Superlattice of three kinds of layer, with ε₁, ε₂, ε₃, ε₄, ε₅, ε₆ and ε₇

An infinite stack has layers of kinds A, B and C. A bracket is 1 if the layers that end at i match it, forwards or backwards, and 0 otherwise, where a dot matches any layer. The energy is the sum over i of w = ε₁[B] + ε₂[AB] + ε₃[AC] + ε₄[BC] + ε₅[A.A] + ε₆[A.B] + ε₇[B.B]. Bound the least energy per layer, E₀, over all sequences, for (ε₁, ε₂, ε₃, ε₄, ε₅, ε₆, ε₇) = (1, −3, −2, −1, 2, 2, 1), (2, −3, 1, 2, 1, −2, 2) and (2, 3, −1, 2, 2, 1, 2).

A sequence is a walk v → v′ on 9 states, the last two symbols, and w(x) is the cost of appending x. For any function u, u(v′) − u(v) telescopes, so E₀ ≥ min [w + u(v′) − u(v)] over all steps. Any cycle's mean cost is an upper bound, and the best u reaches the minimum mean cycle.

For (1, −3, −2, −1, 2, 2, 1), no step is cheaper than appending A to CB, so E₀ ≥ −3. Let fₖ(v) = min [w + fₖ₋₁(v′)], with f₀ = 0, be the least cost of k steps from v.

v | w(A) | w(B) | w(C) | f₁ | f₂ | f₃ | f₄
AA | 2 | 0 | −2 | −2 | −2 | −4 | −6
AB | −1 | 3 | −1 | −1 | −3 | −3 | −5
AC | 0 | 2 | 0 | 0 | −2 | −4 | −5
BA | 2 | −1 | −2 | −2 | −2 | −4 | −6
BB | −1 | 2 | −1 | −1 | −3 | −3 | −5
BC | 0 | 1 | 0 | 0 | −2 | −4 | −5
CA | 0 | −2 | −2 | −2 | −3 | −5 | −6
CB | −3 | 1 | −1 | −3 | −5 | −5 | −7
CC | −2 | 0 | 0 | −2 | −4 | −5 | −7

Cutting the walk into free pieces of k steps gives E₀ ≥ min fₖ/k = −3, −5/2, −5/3, −7/4. Karp's algorithm finds the cycle (ABACC), which gives E₀ ≤ −7/5, leaving gaps of 47%, 32%, 7.8%, 10%. Gaps are relative to the full range of the energy per layer, from the minimum to the maximum mean cycle, 17/5. Take u = min [fₖ + (7/5)k] over k = 0 to 4. Then no excess Δ = w + u(v′) − u(v) + 7/5 is negative:

v | u | Δ(A) | Δ(B) | Δ(C)
AA | −3/5 | 17/5 | 9/5 | 0
AB | −1/5 | 0 | 22/5 | 3/5
AC | 0 | 3/5 | 6/5 | 0
BA | −3/5 | 17/5 | 4/5 | 0
BB | −1/5 | 0 | 17/5 | 3/5
BC | 0 | 3/5 | 1/5 | 0
CA | −4/5 | 8/5 | 0 | 1/5
CB | −11/5 | 0 | 22/5 | 13/5
CC | −7/5 | 0 | 3/5 | 7/5

Δ vanishes along CC → CA → AB → BA → AC → CC, which repeats (ABACC), so E₀ = (ε₁ + 2ε₂ + 2ε₃ + ε₅)/5 = −7/5. No other cycle ties. A cheapest fault, …(ABACC) ACC (ABACC)…, pays 1/5 on CA → AC. Now vary ε₅ alone. As E₀ is concave, certificates at the crossings and limits (not shown) prove the whole table.

a ground state | E₀ | range
(A) | ε₅ | ε₅ ≤ −9/2
(ABAC) | (2ε₅ − 9)/4 | −9/2 ≤ ε₅ ≤ 3/2
(ABACC) | (ε₅ − 9)/5 | 3/2 ≤ ε₅ ≤ 7/3
(ACC) | −4/3 | ε₅ ≥ 7/3

For (2, −3, 1, 2, 1, −2, 2), no step is cheaper than appending A to BB, so E₀ ≥ −3 − 2 = −5.

v | w(A) | w(B) | w(C) | f₁ | f₂ | f₃ | f₄
AA | 1 | −3 | 1 | −3 | −5 | −8 | −10
AB | −2 | 0 | 2 | −2 | −5 | −7 | −10
AC | 2 | 2 | 0 | 0 | −1 | −3 | −6
BA | −2 | 1 | 1 | −2 | −5 | −7 | −10
BB | −5 | 4 | 2 | −5 | −7 | −10 | −12
BC | −1 | 6 | 0 | −1 | −2 | −4 | −7
CA | 0 | −1 | 1 | −1 | −3 | −6 | −8
CB | −3 | 2 | 2 | −3 | −5 | −8 | −10
CC | 1 | 4 | 0 | 0 | 0 | −2 | −5

So E₀ ≥ min fₖ/k = −5, −7/2, −10/3, −3. Karp's algorithm finds the cycle (AABB), which gives E₀ ≤ −5/2, leaving gaps of 38%, 15%, 13%, 7.7%. Gaps are relative to the full range, 13/2. Take u = min [fₖ + (5/2)k] over k = 0 to 4. Then no excess Δ = w + u(v′) − u(v) + 5/2 is negative:

v | u | Δ(A) | Δ(B) | Δ(C)
AA | −1/2 | 7/2 | 0 | 4
AB | 0 | 1/2 | 0 | 9/2
AC | 0 | 9/2 | 4 | 5/2
BA | 0 | 0 | 7/2 | 7/2
BB | −5/2 | 0 | 13/2 | 7
BC | 0 | 3/2 | 8 | 5/2
CA | 0 | 2 | 3/2 | 7/2
CB | −1/2 | 0 | 5/2 | 5
CC | 0 | 7/2 | 6 | 5/2

Δ vanishes along BB → BA → AA → AB → BB, which repeats (AABB), so E₀ = (ε₁ + ε₂ + 2ε₆)/2 = −5/2. No other cycle ties. A cheapest fault, …(AABB) AABAABB (AABB)…, pays 1/2 on AB → BA. Now vary ε₇ alone.

a ground state | E₀ | range
(B) | 2 + ε₇ | ε₇ ≤ −7
(AB) | (ε₇ − 3)/2 | −7 ≤ ε₇ ≤ −3
(ABB) | (ε₇ − 6)/3 | −3 ≤ ε₇ ≤ −3/2
(AABB) | −5/2 | ε₇ ≥ −3/2

For (2, 3, −1, 2, 2, 1, 2), no step is cheaper than appending C to AA, so E₀ ≥ −1.

v | w(A) | w(B) | w(C) | f₁ | f₂ | f₃ | f₄
AA | 2 | 6 | −1 | −1 | −1 | −2 | −3
AB | 5 | 3 | 2 | 2 | 2 | 1 | 0
AC | 1 | 5 | 0 | 0 | −1 | −2 | −2
BA | 1 | 7 | −1 | −1 | −1 | −2 | −3
BB | 4 | 4 | 2 | 2 | 2 | 1 | 0
BC | 0 | 6 | 0 | 0 | −1 | −2 | −2
CA | 0 | 5 | −1 | −1 | −1 | −2 | −3
CB | 3 | 2 | 2 | 2 | 2 | 1 | 0
CC | −1 | 4 | 0 | −1 | −2 | −2 | −3

So E₀ ≥ min fₖ/k = −1, −1, −2/3, −3/4. Karp's algorithm finds the cycle (ACC), which gives E₀ ≤ −2/3, leaving gaps of 5.0%, 5.0%, 0, 1.3%. Gaps are relative to the full range, 20/3. Take u = min [fₖ + (2/3)k] over k = 0 to 4. Then no excess Δ = w + u(v′) − u(v) + 2/3 is negative:

v | u | Δ(A) | Δ(B) | Δ(C)
AA | −1/3 | 8/3 | 7 | 0
AB | 0 | 16/3 | 11/3 | 8/3
AC | 0 | 4/3 | 17/3 | 0
BA | −1/3 | 5/3 | 8 | 0
BB | 0 | 13/3 | 14/3 | 8/3
BC | 0 | 1/3 | 20/3 | 0
CA | −1/3 | 2/3 | 6 | 0
CB | 0 | 10/3 | 8/3 | 8/3
CC | −2/3 | 0 | 16/3 | 2/3

Δ vanishes along CC → CA → AC → CC, which repeats (ACC), so E₀ = 2ε₃/3 = −2/3. No other cycle ties. A cheapest fault, …(ACC) C (ACC)…, pays 2/3 on CC → CC. Now vary ε₅ alone.

a ground state | E₀ | range
(A) | ε₅ | ε₅ ≤ −2
(AC) | (ε₅ − 2)/2 | −2 ≤ ε₅ ≤ 2/3
(ACC) | −2/3 | ε₅ ≥ 2/3